Josephson array at offset charge 1/2 on the simple cubic lattice: moment bootstrap

On the infinite simple cubic lattice, each site has a phase θ and an integer charge n = −i∂/∂θ. A site has 6 neighbours. With ν = n − 1/2 and θ_ij = θ_i − θ_j,
H = ½ Σ ν_i² − 0.2 Σ_⟨ij⟩ cos θ_ij.
Bound the ground-state energy per site, e.

Bounds and proved ranges are rounded outwards (lower ends down, upper ends up). Gaps come from the rounded bounds.

A first lower bound is an uncertainty relation. Let C + iS = 0.2 Σ_j exp i(θ − θ_j) around a site, so that C² + S² ≤ 1.44. For A = ν − i(1/2)S, A†A ≥ 0 reads ν² ≥ ½C − ¼S². A site's energy is at least ½ν² − ½C ≥ (1/8)C² − ¼C − 0.18, so e ≥ −0.305. Using instead ν² ≥ 1/4 and C ≤ 1.2 gives −0.475.

Trial states give the upper bounds −0.1161 from a mean-field product with ⟨n⟩ = 0.50 and |⟨exp iθ⟩| = 0.72; −0.1193 from a product of clusters of 4 sites.

The bootstrap works with the moments of a large periodic lattice's ground state, which stays a ground state when averaged over the space group, complex conjugation, the global phase and (θ, ν) → (−θ, −ν). Let 1 be a neighbour of site 0, with a prime for another such neighbour, and average over the choices. Products are Weyl-ordered. Then
e = ½⟨ν²⟩ − 0.6⟨cos(θ₀ − θ₁)⟩.
Minimizing this under constraints that the ground state obeys gives a lower bound. For any operators O, the matrix ⟨O†O′⟩ is positive (positivity), and ⟨[H, O]⟩ = 0 (stationarity). As no O can lower the energy, the matrix G(O, O′) = ½⟨O†[H, O′] + O′†[H, O]⟩ is positive too (stability). For example,
⟨[H, ν₀ exp i(θ₀ − θ₁)]⟩ = −0.1 − ½⟨cos(θ₁ − θ₁′)⟩ − ⟨ν₀ν₁ cos(θ₀ − θ₁)⟩ + ⟨ν₀² cos(θ₀ − θ₁)⟩ + 0.1⟨cos(2θ₀ − 2θ₁)⟩ + ½⟨cos(2θ₀ − θ₁ − θ₁′)⟩ = 0
G(ν, ν) = 0.6⟨cos(θ₀ − θ₁)⟩
G(exp(iθ), exp(iθ)) = 1/2
G(ν exp(iθ), ν exp(iθ)) = 1/8 + (3/2)⟨ν²⟩ + 0.6⟨cos(θ₀ − θ₁)⟩
G(exp(iθ), ν exp(iθ)) = 1/4 + ⟨ν²⟩

The first rung is positivity for the operators 1, ν₀, and ν_j and exp ±iθ_0j for the 6 neighbours j of site 0. Later rungs add stationarity and stability, which grow with the moments in use, and these groups of operators (not counting any that the first rung has):
phases (25 operators): exp iθ within two steps
far (78 operators): ν and exp iθ_ij on bonds with an end within one step
two-step (66 operators): exp iθ_ik for two-step paths ijk that contain site 0
doubles (102 operators): exp 2iθ_ij on bonds at site 0, and exp ±i(θ_ji + θ_jk) for paths ijk that contain site 0
kicks (38 operators): exp iθ_i times 1, ν_i, ν_j or exp iθ_ij on the same bonds
currents (24 operators): ν_i exp ±iθ_ij there
integers: ⟨O†N(N − 1)O′⟩ is positive for phase factors O, as N = n₀ or n₀ + n_j is a whole number
Each dual certificate is checked in interval arithmetic. Its residual is controlled by a priori bounds from ⟨ν²⟩ ≤ 1.5, which holds because e is at most the energy of n = 0.

Each row keeps the earlier constraints. Where there was a choice, the first column shows the gap that each candidate would leave, and the best was taken. Gaps to −0.1193 are relative to the best trial state's gain over the state n = 0, which is 1/8 + 0.1193 = 0.2443.
gap if added | added | moments | largest matrix | e ≥ | gap | seconds (other candidates excluded)
– | first rung | 10 | 20 | −0.2396 | 49% | 0.02
phases 49%, far 45%, two-step 36%, doubles 31%, kicks 24%, currents 24%, integers 49%, stationarity 49%, stability 49% | kicks | 29 | 38 | −0.1786 | 24% | 0.03
phases 22%, far 24%, two-step 24%, doubles 24%, currents 24%, integers 24%, stationarity 24%, stability 24% | phases | 44 | 56 | −0.1738 | 22% | 0.05
far 22%, two-step 22%, doubles 22%, currents 22%, integers 22%, stationarity 22%, stability 22% | stationarity | 44 | 56 | −0.1728 | 22% | 0.06
far 21%, two-step 22%, doubles 22%, currents 21%, integers 21%, stability 22% | far | 81 | 98 | −0.1713 | 21% | 0.2
two-step 21%, doubles 21%, currents 18%, integers 21%, stability 21% | currents | 97 | 122 | −0.1628 | 18% | 0.3
two-step 17%, doubles 17%, integers 15%, stability 17% | integers | 119 | 122 | −0.1551 | 15% | 0.4
two-step 13%, doubles 14%, stability 14% | two-step | 295 | 188 | −0.1512 | 13% | 1
doubles 12%, stability 13% | doubles | 508 | 290 | −0.1488 | 12% | 6
– | stability | 689 | 290 | −0.1472 | 11% | 13
The last rung has 45 stationarity equations. Its gap is 16% without currents, 14% without integers, 13% without far, 13% without doubles, 12% without two-step, 12% without stability, 12% without stationarity and still 11% without kicks or without phases.

Some optimal moments of the first and last rungs follow. They are uncertified, and quantities at an optimum use their unrounded values. Extremizing a moment on the last rung, with the energy held below the best trial state's, proves a range for it. A dash marks a first-rung moment that isn't in e, or a range that wasn't calculated.
moment | first rung | last rung | proved range
⟨ν²⟩ | 0.23 | 0.38 | 0.33 to 0.49
⟨cos(θ₀ − θ₁)⟩ | 0.59 | 0.57 | 0.47 to 0.61
⟨ν₀ν₁⟩ | – | −0.04 | −0.10 to 0.04
⟨cos(2θ₀ − 2θ₁)⟩ | – | 0.098 | –
At the last optimum, G(exp(iθ), ν exp(iθ))² ≤ G(exp(iθ), exp(iθ)) G(ν exp(iθ), ν exp(iθ)) reads 0.634² ≤ 0.500 × 1.04. In all, −0.1472 ≤ e ≤ −0.1193. Fitted to the last rung's moments, the operator A ≈ ν₀ − 0.22i Σ_j sin θ_0j + 0.034i Σ_j sin 2θ_0j has ⟨A†A⟩ = 0.023 before rounding, against 0.38 for its first term alone, so its square is a nearly tight constraint.

With kicks, phases, stationarity, far and currents added, at other Josephson couplings:
factor | e ≥ | trial state's e | ⟨ν²⟩
1/4 | −0.006 | 0.081 | 0.004 to 0.30
1/2 | −0.035 | 0.024 | 0.01 to 0.36
2 | −0.533 | −0.496 | 0.48 to 0.73
4 | −1.416 | −1.363 | 0.83 to 1.11